The best shape of cluster for the Kondo lattice model on the triangular lattice at n = 4/3

Spin-½ electrons move on an infinite two-dimensional lattice. Each site i also has a localized spin ½, labelled i′. The bond vectors, in the lattice basis, are (1,0), (0,1), (1,1). Each site has six bonds.

  H = −Σ_bonds t T_ij + Σ_sites J_K S_i·S_i′,

with T_ij = Σ_σ (c†_iσ c_jσ + h.c.), n_i = n_i↑ + n_i↓ and S_i the spin at i. Here t = 1 and J_K = 6. There are n = 4/3 electrons per site, and e is the ground-state energy per site.

Which of these clusters of four sites gives the highest lower bound on e? Sites are named by position, so 10 is the site at (1,0).
  (a) 00 01 10 12
  (b) 01 10 11 22
  (c) 00 01 02 11
  (d) 00 01 10 11

Bounds are rounded outwards (lower ones down, upper ones up), and a tiny safety margin can shift even round values. Gaps come from the printed numbers.

Averaging a ground state over the lattice's symmetries keeps its energy and gives equivalent terms equal means. So if a cluster operator h has the same total coefficient, for each type of term, as one cell of H − μ Σ n_i, then e − (4/3)μ = ⟨h⟩, which is at least the lowest level λ of h over all sectors of particle number and Sᶻ. Each bound has its own best μ, and a cluster's means refer to a mixture of the lowest states of h with the right density. A cell has three bonds, so with the sites numbered as listed, equal weights are:
cluster | bonds | shape | weight of a bond | of a site
(a) | 12 13 24 | path | 1 | 1/4
(b) | 13 23 34 | star | 1 | 1/4
(c) | 12 14 23 24 | triangle, one dangling site | 3/4 | 1/4
(d) | 12 13 14 24 34 | two triangles | 3/5 | 1/4

Upper bounds come from trial states. Uncorrelated sites, filled at random so as to minimize just the on-site terms, have energy −3. A Fermi sea among frozen local spins (hardly any net spin) gives e ≤ −2.0635. Separate strips holding 2/3 of the bonds, in matrix-product states of bond dimension 120, give e ≤ −3.5823. A gap is the distance from a lower bound to −3.5823, relative to the energy −3 + 3.5823 = 0.5823 gained over the uncorrelated sites.

Each bound is at its best μ. N lists the particle numbers in one optimal mixture, with uncertified probabilities.
cluster | equal weights | optimized weights | gap | N | seconds
(a) | −4.8698 | −4.7388 | 199% | 5 (0.67), 6 (0.33) | 0.1
(b) | −4.8316 | −4.5261 | 162% | 5 (0.67), 6 (0.33) | 0.1
(c) | −4.4512 | −4.3963 | 140% | 5 (0.67), 6 (0.33) | 0.2
(d) | −4.2291 | −4.2193 | 109% | 5 (0.67), 6 (0.33) | 0.2

Cluster (d) is best either way. Here a cluster with more bonds always gives the better optimized bound. Reweighting helps (b) most, by 0.3055.

The weights of (a), at μ = 3.82, round to
  h = −1.43 T_12 − 1.57(T_13 + T_24)/2 + 4.74(S_1·S_1′ + S_2·S_2′)/2 + 1.26(S_3·S_3′ + S_4·S_4′)/2 − 3.04(n_1 + n_2)/2 − 0.78(n_3 + n_4)/2.
With 0, 1, 2, … electrons the lowest levels are about 0.00, −4.53, −7.63, −8.69, −9.68, −9.833, −9.830, −9.30, −7.64. The proved minimum gives e ≥ −9.8334 + 3.82 × 4/3 ≥ −4.7401. A separate certificate, not shown, has less rounded coefficients, and its own minimum over all particle numbers gives −4.7388.

The weights of (c), at μ = 4.13, round to
  h = −1.77(T_12 + T_24)/2 − 0.61 T_14 − 0.62 T_23 + 2.83(S_1·S_1′ + S_4·S_4′)/2 + 2.49 S_2·S_2′ + 0.68 S_3·S_3′ − 1.96(n_1 + n_4)/2 − 1.66 n_2 − 0.51 n_3.
The levels are about 0.00, −4.26, −6.80, −8.51, −9.58, −9.903, −9.903, −9.40, −8.26. The proved minimum gives e ≥ −9.9035 + 4.13 × 4/3 ≥ −4.3969. A separate certificate with less rounded coefficients gives −4.3963.

For (d), at μ = 4.76, h is the sum over rows of the coefficient times the average of the operators.
operators | equal share | mean at equal shares (uncertified) | optimized coefficient, rounded
T_ij, total −3:
  T_12, T_13, T_24, T_34 | 4/5 | 0.52 | −2.27
  T_14 | 1/5 | 0.40 | −0.73
S_i·S_i′, total 6:
  S_1·S_1′, S_4·S_4′ | 1/2 | −0.45 | 3.37
  S_2·S_2′, S_3·S_3′ | 1/2 | −0.46 | 2.63
n_i, total −4.76:
  n_1, n_4 | 1/2 | 1.33 | −2.68
  n_2, n_3 | 1/2 | 1.34 | −2.08
The levels are about 0.00, −3.65, −6.35, −8.29, −10.05, −10.566, −10.565, −10.18, −9.52. The proved minimum gives e ≥ −10.5663 + 4.76 × 4/3 ≥ −4.2197. A separate certificate with less rounded coefficients gives −4.2193. Equal weights let ⟨T_12⟩ exceed ⟨T_14⟩ by 0.12, and the optimum brings both to about 0.49.

The gap 0.6370 of (d) splits among the terms of H by the difference of their uncertified means:
term | coefficient per site | mean in the bound | in the best trial state | part of the gap
T_ij | −3 | 0.49023 | 0.22543 | 0.7944
S_i·S_i′ | 6 | −0.45809 | −0.48435 | −0.1576
These approximate parts add up to 0.6368.

Two shapes can share H, each adding its own λ. Pairing (d) with (a), (b) or (c) gains nothing at this precision.

Result: −4.2193 ≤ e ≤ −3.5823, a gap of 109%. The lower bound comes from the separate certificate for cluster (d).

With J_K set to zero, the optimized bounds become (a) −3.5386, (b) −3.2660, (c) −2.0001 and (d) −2.0001, so now (c) and (d) tie for best.